Solvable potentials from below for a sech-type well on the line

(a) A particle on the line has H = −d²/dx² + V with V = −16 sech²x − 4 sech⁴x (ħ²/2m = 1). E₀ < E₁ < … are its levels among even states. Bound the first levels from below, each by its own solvable potential, and enclose the spacing E₁ − E₀.
(b) As in (a), with V = −16 sech²x − 8 sech⁴x.
(c) As in (a), with V = −16 sech²x − 36 sech⁴x.

Bounds are rounded outwards (lower ones down, upper ones up). Percentages and bounds on E₁ − E₀ come from the rounded numbers as printed.

(a) Put y = sech²x ∈ (0, 1], so that y′ = −2y tanh x, tanh²x = 1 − y and V = −16y − 4y².

By the min–max principle, V ≥ V₀ + C everywhere puts each level at least C above the matching level of V₀. The best V₀ can differ for each n.

Level n = 0. The Pöschl–Teller potential V₀ = −20y has levels eₙ = −(4 − 2n)² for n < 2, and a continuum from 0. Since
  V − V₀ = 4y − 4y² = 4y(1 − y) ≥ 0
min–max gives E₀ ≥ −16.

Level n = 1. With the same comparison to V₀ = −20y, min–max gives E₁ ≥ −4.

Upper bounds. The eigenvalues of H on any two-dimensional subspace, its Ritz values, lie above E₀ and E₁ in turn. Take φ = sech²x and the orthogonal χ = (y − 4/5)φ. Matrix elements are taken as (g, Hh) = ∫(g′h′ + Vgh). Averaging over the normalized φ², ⟨yⁿ⁺¹⟩/⟨yⁿ⟩ = 2(n + 2)/(2n + 5), so ⟨y⟩ = 4/5, ⟨y²⟩ = 24/35, ⟨y³⟩ = 64/105 and ⟨y⁴⟩ = 128/231. Then
  (φ, Hφ) = ⟨4 − 20y − 4y²⟩ = 4 − 16 − 96/35 = −516/35
  (φ, Hχ) = ⟨−16/5 + 24y − 104y²/5 − 4y³⟩ = −16/5 + 96/5 − 2496/175 − 256/105 = −368/525
  (χ, Hχ) = ⟨64/25 − 128y/5 + 1296y²/25 − 128y³/5 − 4y⁴⟩ = 64/25 − 512/25 + 31104/875 − 8192/525 − 512/231 = −1856/9625
  ‖χ‖² = ⟨16/25 − 8y/5 + y²⟩ = 16/25 − 32/25 + 24/35 = 8/175
The Ritz values solve (E + 516/35)(E + 232/55) = 16928/1575, so E₀ ≤ −730/77 − √((2026/385)² + 16928/1575) < −15.68 and E₁ ≤ −730/77 + √((2026/385)² + 16928/1575) < −3.28.

So −16.00 ≤ E₀ ≤ −15.68 and −4.00 ≤ E₁ ≤ −3.28, which gives 11.68 ≤ E₁ − E₀ ≤ 12.72. Numerically (not certified) the levels are −15.683 and −3.286, so the lower bounds −16.00 and −4.00 miss by 2.6% and 5.8% of the first spacing.

(b) Put y = sech²x ∈ (0, 1], so that y′ = −2y tanh x, tanh²x = 1 − y and V = −16y − 8y².

Level n = 0. The Pöschl–Teller potential V₀ = −594y/25 has levels eₙ = −(22/5 − 2n)² for n < 11/5, and a continuum from 0. Since
  V − V₀ + 1/4 = 1/4 + 194y/25 − 8y² = 8y(1 − y) + (1/4 − 6y/25) ≥ 0
min–max gives E₀ ≥ −484/25 − 1/4 = −1961/100.

Level n = 1. With the same comparison to V₀ = −594y/25, min–max gives E₁ ≥ −144/25 − 1/4 = −601/100.

Upper bounds. Take φ = (sech x)^(5/2) and the orthogonal χ = (y − 5/6)φ. Averaging over the normalized φ², ⟨yⁿ⁺¹⟩/⟨yⁿ⟩ = (2n + 5)/(2(n + 3)), so ⟨y⟩ = 5/6, ⟨y²⟩ = 35/48, ⟨y³⟩ = 21/32 and ⟨y⁴⟩ = 77/128. Then
  (φ, Hφ) = ⟨25/4 − 89y/4 − 8y²⟩ = 25/4 − 445/24 − 35/6 = −145/8
  (φ, Hχ) = ⟨−125/24 + 715y/24 − 247y²/12 − 8y³⟩ = −125/24 + 3575/144 − 8645/576 − 21/4 = −41/64
  (χ, Hχ) = ⟨625/144 − 4925y/144 + 541y²/9 − 275y³/12 − 8y⁴⟩ = 625/144 − 24625/864 + 18935/432 − 1925/128 − 77/16 = −209/1152
  ‖χ‖² = ⟨25/36 − 5y/3 + y²⟩ = 25/36 − 25/18 + 35/48 = 5/144
The Ritz values solve (E + 145/8)(E + 209/40) = 15129/1280, so E₀ ≤ −467/40 − √((129/20)² + 15129/1280) < −18.98 and E₁ ≤ −467/40 + √((129/20)² + 15129/1280) < −4.36.

So −19.61 ≤ E₀ ≤ −18.98 and −6.01 ≤ E₁ ≤ −4.36, which gives 12.97 ≤ E₁ − E₀ ≤ 15.25. Numerically (not certified) the levels are −18.989 and −4.383, so the lower bounds −19.61 and −6.01 miss by 4.3% and 11% of the first spacing.

(c) Put y = sech²x ∈ (0, 1], so that y′ = −2y tanh x, tanh²x = 1 − y and V = −16y − 36y².

Level n = 0. The Pöschl–Teller potential V₀ = −195y/4 has levels eₙ = −(13/2 − 2n)² for n < 13/4, and a continuum from 0. Since
  V − V₀ + 13/4 = 13/4 + 131y/4 − 36y² = (1 − y)(13/4 + 36y) ≥ 0
min–max gives E₀ ≥ −169/4 − 13/4 = −91/2.

Level n = 1. The Pöschl–Teller potential V₀ = −460y/9 has levels eₙ = −(20/3 − 2n)² for n < 10/3, and a continuum from 0. Since
  V − V₀ + 8/9 = 8/9 + 316y/9 − 36y² = (1 − y)(8/9 + 36y) ≥ 0
min–max gives E₁ ≥ −196/9 − 8/9 = −68/3.

Level n = 2. With the same comparison to V₀ = −460y/9, min–max gives E₂ ≥ −64/9 − 8/9 = −8.

Upper bounds. Take φ = sech⁵x and the orthogonal χ = (y − 10/11)φ. Averaging over the normalized φ², ⟨yⁿ⁺¹⟩/⟨yⁿ⟩ = 2(n + 5)/(2n + 11), so ⟨y⟩ = 10/11, ⟨y²⟩ = 120/143, ⟨y³⟩ = 112/143 and ⟨y⁴⟩ = 1792/2431. Then
  (φ, Hφ) = ⟨25 − 41y − 36y²⟩ = 25 − 410/11 − 4320/143 = −6075/143
  (φ, Hχ) = ⟨−250/11 + 795y/11 − 201y²/11 − 36y³⟩ = −250/11 + 7950/121 − 24120/1573 − 4032/143 = −872/1573
  (χ, Hχ) = ⟨2500/121 − 11800y/121 + 13549y²/121 + 5y³/11 − 36y⁴⟩ = 2500/121 − 118000/1331 + 1625880/17303 + 560/1573 − 64512/2431 = −61772/294151
  ‖χ‖² = ⟨100/121 − 20y/11 + y²⟩ = 100/121 − 200/121 + 120/143 = 20/1573
The Ritz values solve (E + 6075/143)(E + 15443/935) = 190096/7865, so E₀ ≤ −32597/1105 − √((157808/12155)² + 190096/7865) < −43.3 and E₁ ≤ −32597/1105 + √((157808/12155)² + 190096/7865) < −15.6.

So −45.5 ≤ E₀ ≤ −43.3 and −22.7 ≤ E₁ ≤ −15.6, which gives 20.6 ≤ E₁ − E₀ ≤ 29.9. Numerically (not certified) the levels are −43.40, −15.71 and −1.90, so the lower bounds −45.5, −22.7 and −8.0 miss by 7.6%, 25% and 22% of the first spacing.